The order of the low levels of LiH₅⁶⁺ (regular octahedron, R = 3 bohr)

Two electrons move in the continuum around fixed nuclei: Li and H(1) are the poles of a regular octahedron with every edge R, and H(2), H(3), H(4) and H(5) go round its equator, where R = 3. In atomic units Ĥ = h₁ + h₂ + 1/r₁₂, with h = −∇²/2 − 3/r_Li − 1/r_H(1) − 1/r_H(2) − 1/r_H(3) − 1/r_H(4) − 1/r_H(5). Energies omit the nuclear repulsion, 8·1/3 + 4·3/3 + 2·1/4.243 + 3/4.243 ≈ 7.845. The point group is C4v, with Li at (0, 0, 1.59), H(1) at (0, 0, −2.65) and H(2) at (2.12, 0, −0.53) and the others placed by symmetry. Levels are numbered 1¹A₁, 2¹A₁, … in each sector. How much of their order can be proved?

Bounds are rounded outwards (lower ones down, upper ones up). Gaps come from the printed numbers.

The states of h below −1.39 are counted by the eigenvalues above 1 of its Birman–Schwinger kernel. Expanding that in 1710 Sturmians, with a bound on the rest, shows that eigenvalue number 27 is at most 0.987, so there are only 26: 9×a₁ + 6×e + 3×b₁ + 2×b₂. Gaussian orbitals |i⟩ approximate those, and 4×a₁ + 2×e + b₁ more allow for correlation. Bounds on their residuals prove h ≥ Σ eᵢ|i⟩⟨i| − 1.39(1 − P), where P projects on all 35. These are the main ones used below, with their radius about the centre of charge, their mean inverse distance from each kind of centre (which shows where they sit) and their e:

orbital | √⟨r²⟩ | ⟨1/r_Li⟩ | ⟨1/r_H(1)⟩ | ⟨1/r_H(2)⟩ | e
1a₁ | 1.67 | 3.00 | 0.24 | 0.34 | −6.079
2a₁ | 1.70 | 0.57 | 0.39 | 0.48 | −3.235
1e | 2.08 | 0.55 | 0.30 | 0.46 | −2.872
3a₁ | 2.33 | 0.48 | 0.78 | 0.38 | −2.613
1b₁ | 2.4 | 0.35 | 0.32 | 0.56 | −2.452
4a₁ | 2.7 | 0.72 | 0.24 | 0.33 | −2.444
2e | 2.4 | 0.63 | 0.30 | 0.42 | −2.439
5a₁ | 2.7 | 0.53 | 0.55 | 0.42 | −2.241
1b₂ | 2.6 | 0.38 | 0.29 | 0.38 | −2.062

Without repulsion a configuration has its bare energy, the sum of its e. A state with an electron outside P is only known to lie above −6.079 − 1.39 = −7.469, a ceiling on every bound from these orbitals. Bazley's projection restores part of the repulsion: by Cauchy–Schwarz, 1/r₁₂ is at least the operator that is (Q r₁₂ Q)⁻¹ on a set Q of configurations and 0 elsewhere, so that replacement lowers every level. Here Q holds all 1225 products, and the true Ĥ in the same space gives upper bounds (55 s). Each gap is relative to the level's distance below the one-electron ion at −6.073.

level | leading configuration (uncertified) | its bare energy | lower | upper | gap
1¹A₁ | (1a₁)² 96% | −6.079 − 6.079 = −12.158 | −10.592 | −10.418 | 4.0%
1³A₁ | 1a₁ 2a₁ 94% | −6.079 − 3.235 = −9.314 | −8.858 | −8.847 | 0.40%
2¹A₁ | 1a₁ 2a₁ 89% | −6.079 − 3.235 = −9.314 | −8.835 | −8.815 | 0.73%
1³E | 1a₁ 1e 89% | −6.079 − 2.872 = −8.951 | −8.507 | −8.493 | 0.58%
1¹E | 1a₁ 1e 86% | −6.079 − 2.872 = −8.951 | −8.500 | −8.484 | 0.66%
2³A₁ | 1a₁ 3a₁ 81% | −6.079 − 2.613 = −8.692 | −8.324 | −8.310 | 0.63%
3¹A₁ | 1a₁ 3a₁ 71% | −6.079 − 2.613 = −8.692 | −8.303 | −8.282 | 0.95%
1³B₁ | 1a₁ 1b₁ 99% | −6.079 − 2.452 = −8.531 | −8.192 | −8.176 | 0.76%
1¹B₁ | 1a₁ 1b₁ 99% | −6.079 − 2.452 = −8.531 | −8.192 | −8.175 | 0.81%
3³A₁ | 1a₁ 4a₁ 62% | −6.079 − 2.444 = −8.523 | −7.989 | −7.964 | 1.3%
2³E | 1a₁ 2e 82% | −6.079 − 2.439 = −8.518 | −7.971 | −7.945 | 1.4%
4¹A₁ | 1a₁ 4a₁ 58% | −6.079 − 2.444 = −8.523 | −7.961 | −7.926 | 1.9%
2¹E | 1a₁ 2e 74% | −6.079 − 2.439 = −8.518 | −7.932 | −7.892 | 2.2%
4³A₁ | 1a₁ 5a₁ 69% | −6.079 − 2.241 = −8.320 | −7.876 | −7.852 | 1.3%
5¹A₁ | 1a₁ 5a₁ 60% | −6.079 − 2.241 = −8.320 | −7.816 | −7.756 | 3.6%
1³B₂ | 1a₁ 1b₂ 96% | −6.079 − 2.062 = −8.141 | −7.795 | −7.768 | 1.6%
1¹B₂ | 1a₁ 1b₂ 96% | −6.079 − 2.062 = −8.141 | −7.795 | −7.767 | 1.7%

The same calculation puts every other level at −7.671 or above, so exactly 7·1 + 2·2 + 6·3 + 2·6 = 41 states lie lower, counting each level's spin and spatial degeneracy. The proved order is 1¹A₁ < 1³A₁ < 2¹A₁ < {1³E, 1¹E} < 2³A₁ < 3¹A₁ < {1³B₁, 1¹B₁} < {3³A₁, 2³E, 4¹A₁, 2¹E} < 4³A₁ < {5¹A₁, 1³B₂, 1¹B₂}, with chains of overlapping enclosures in braces. Within braces, 3³A₁ lies below 4¹A₁ and 2¹E; 2³E lies below 2¹E.

Separate Temple–Lehmann bounds with correlated Gaussians narrow 1¹A₁ to [−10.432093, −10.431963], 1³A₁ to [−8.848218, −8.847666], 2¹A₁ to [−8.8195, −8.8167] and 1³E to [−8.495369, −8.494534].

Where one configuration makes up at least half of both a triplet and a singlet of the same symmetry, the best of these enclosures test Hund's rule. The means are those of the pure configuration in each spin:

configuration | levels | ⟨r₁₂⟩ | ⟨1/r₁₂⟩ | singlet − triplet | lower level
1a₁ 2a₁ | 1³A₁, 2¹A₁ | 2.33, 2.29 | 0.506, 0.572 | [0.028166, 0.031518] | triplet
1a₁ 1e | 1³E, 1¹E | 2.32, 2.28 | 0.520, 0.565 | [−0.005466, 0.011369] | undecided
1a₁ 3a₁ | 2³A₁, 3¹A₁ | 3.19, 3.16 | 0.416, 0.478 | [0.007, 0.042] | triplet
1a₁ 1b₁ | 1³B₁, 1¹B₁ | 3.04, 3.04 | 0.353, 0.354 | [−0.016, 0.017] | undecided
1a₁ 4a₁ | 3³A₁, 4¹A₁ | 2.01, 1.94 | 0.622, 0.727 | [0.003, 0.063] | triplet
1a₁ 2e | 2³E, 2¹E | 2.38, 2.31 | 0.565, 0.648 | [0.013, 0.079] | triplet
1a₁ 5a₁ | 4³A₁, 5¹A₁ | 3.05, 3.04 | 0.418, 0.494 | [0.036, 0.120] | triplet
1a₁ 1b₂ | 1³B₂, 1¹B₂ | 2.94, 2.94 | 0.381, 0.383 | [−0.027, 0.028] | undecided